Boundary terms in a cluster bound for the Kondo–Heisenberg model on the sawtooth chain at n = 4/3

Spin-½ electrons move on an infinite one-dimensional lattice with sites A and B in each cell. Each site i also has a localized spin ½, labelled i′. Each cell's bonds, with the far end's cell offset in brackets, are of two types:
  α (base): A–A(1), with t = 1, J′ = 0.2
  β (teeth): A–B, B–A(1), with t = 2, J′ = 0.8
Coordination numbers are 4 for A, and 2 for B.

  H = Σ_bonds [−t T_ij + J′ S_i′·S_j′] + Σ_sites J_K S_i·S_i′,

with T_ij = Σ_σ (c†_iσ c_jσ + h.c.), n_i = n_i↑ + n_i↓ and S_i the spin at i. Here J_K = 1.5. There are n = 4/3 electrons per site, or 8/3 per cell, and e is the ground-state energy per site.

Take the cluster A0 A1 B1, with sites numbered 1 to 3 in that order. Sites are named by position, so B1 is site B of cell 1. Which equalities between the means of equivalent operators raise its lower bound on e most, starting from equal weights?

Bounds are rounded outwards (lower ones down, upper ones up). Gaps and percentages come from the printed numbers.

Averaging a ground state over the lattice's symmetries keeps its energy and gives equivalent terms equal means. So if a cluster operator h has the same total coefficient, for each type of term, as one cell of H − μ Σ n_i, then 2e − (8/3)μ = ⟨h⟩, which is at least the lowest level λ of h over all sectors of particle number and Sᶻ. Each bound has its own best μ, and a cluster's means refer to a mixture of the lowest states of h with the right density. The cluster has the bonds α 12, β 23. Equal weights give
  h = −T_12 − 4 T_23 + 0.75(S_1·S_1′ + S_2·S_2′) + 1.5 S_3·S_3′ + 0.2 S_1′·S_2′ + 1.6 S_2′·S_3′ − μ[0.5(n_1 + n_2) + n_3],
and e ≥ −4.6065 at μ ≈ 4.37. The largest sector has 56 states. Some of the means that should agree are (uncertified)
  S_1·S_1′ −0.010, S_2·S_2′ −0.041;
  n_1 1.884, n_2 0.783.

Upper bounds come from trial states. Uncorrelated sites, filled at random so as to minimize just the on-site terms, have energy −0.75. A Fermi sea among frozen local spins (a net spin of 0.02 per site) gives e ≤ −2.1564. Matrix-product states of bond dimension 16, 40 and 100 give e ≤ −2.3444, −2.3650 and −2.3704. A gap is the distance from a lower bound to −2.3704, relative to the energy −0.75 + 2.3704 = 1.6204 gained over the uncorrelated sites.

If operators F and G are equivalent in the lattice, a multiple of F − G may be added to h, and the best one forces ⟨F⟩ = ⟨G⟩. We write d_i = n_i↑ n_i↓, X_ij = Σ_σ (c†_iσ c_jσ + h.c.) n_i,−σ and S_ij = ½ c†_i σ c_j + h.c. (σ being the Pauli matrices). For the five types of operator whose means disagree most, among simple ones on up to three orbitals, imposing just the most violated relation gives
  n_1 − n_2, with mean 1.101: e ≥ −3.9929;
  d_1 − d_2, with mean 0.736: e ≥ −4.0577;
  X_12 − X_21, with mean 0.411: e ≥ −4.4257;
  n_2 d_1 − n_1 d_2, with mean 0.370: e ≥ −4.2756;
  n_2 S_1·S_1′ − n_1 S_2·S_2′, with mean 0.068: e ≥ −4.5970.
Each step below makes such trials and keeps the best, reoptimizing all coefficients. An arrow is a translation, and ~ another symmetry.
step | F | G | their sites | ⟨F⟩, ⟨G⟩ before | both after | lower bound | its rise as a share of the starting gap
1 | n_1 | n_2 | A0 → A1 | 1.884, 0.783 | 1.270 | −3.9929 | 27%
2 | S_2·S_2′ | S_1·S_1′ | A1 → A0 | −0.019, −0.152 | −0.036 | −3.9741 | 0.8%
3 | S_2′·S_12 | S_1′·S_12 | A1 A0 ~ A0 A1 | 0.050, −0.014 | 0.033 | −3.9686 | 0.2%
4 | S_1′·S_2 | S_1·S_2′ | A0 A1 ~ A0 A1 | 0.017, −0.001 | 0.011 | −3.9678 | 0.04%

Steps 3 and 4 bring in operators that h did not contain. Rounded to three decimals, the final certificate, at μ = 2.914, adds to h
  1.88(n_1 − n_2) + 0.556(S_2·S_2′ − S_1·S_1′) + 0.302(S_2′·S_12 − S_1′·S_12) + 0.166(S_1′·S_2 − S_1·S_2′).
With 0, 1, 2, … electrons the lowest levels are about −1.20, −8.49, −15.703, −15.706, −15.706, −14.56, −12.86. The proved minimum gives e ≥ [−15.7063 + 2.914 × 8/3]/2 ≥ −3.9679. A separate certificate, not shown, has less rounded coefficients, and its own minimum over all particle numbers gives −3.9678.

Optimizing the weights of H's terms imposes 2 relations and gives −3.9741. Whole families (on any orbitals, primed or not) add to that:
family | more relations | lower bound | share of that gap closed
+ n_k S_i·S_j | 3 | −3.9683 | 0.4%
+ S_k·S_ij | 1 | −3.9686 | 0.3%
+ d_k S_i·S_j | 3 | −3.9687 | 0.3%
+ the families on up to two orbitals together | 4 | −3.9733 | 0.05%
+ the families on up to three orbitals together | 11 | −3.9678 | 0.4%
The single families' largest mismatches at the optimized weights are n_1 S_1′·S_2 0.011 against n_2 S_1·S_2′ −0.030; S_2′·S_12 0.050 against S_1′·S_12 −0.014; d_1 S_1′·S_2 0.001 against d_2 S_1·S_2′ −0.019.
The families S_i·S_j, X_ij, n_i d_j and d_i, with four relations in all, gain next to nothing alone and have no row. The last row took <0.1 s from a warm start, and the four chosen relations reach 100% of its gain over their starting point.

The gap 1.5974 of the best bound splits among the terms of H by the difference of their uncertified means:
term | coefficient per site | mean in the bound | in the best trial state | part of the gap
S_i·S_i′ on A | 0.75 | −0.0412 | −0.1413 | −0.0751
S_i·S_i′ on B | 0.75 | −0.0301 | −0.0810 | −0.0382
T_ij on α bonds | −0.5 | 1.3547 | −0.3094 | 0.8321
S_i′·S_j′ on α bonds | 0.1 | −0.0456 | 0.1196 | 0.0165
T_ij on β bonds | −2 | 1.3192 | 1.0273 | 0.5838
S_i′·S_j′ on β bonds | 0.8 | −0.7424 | −0.3946 | 0.2782
These approximate parts add up to 1.5973.

Result: −3.9678 ≤ e ≤ −2.3704, a gap of 99%. The lower bound comes from the separate certificate for step 4. The best mean-field energy found, −2.1564, is too high by 0.2140 to 1.8114.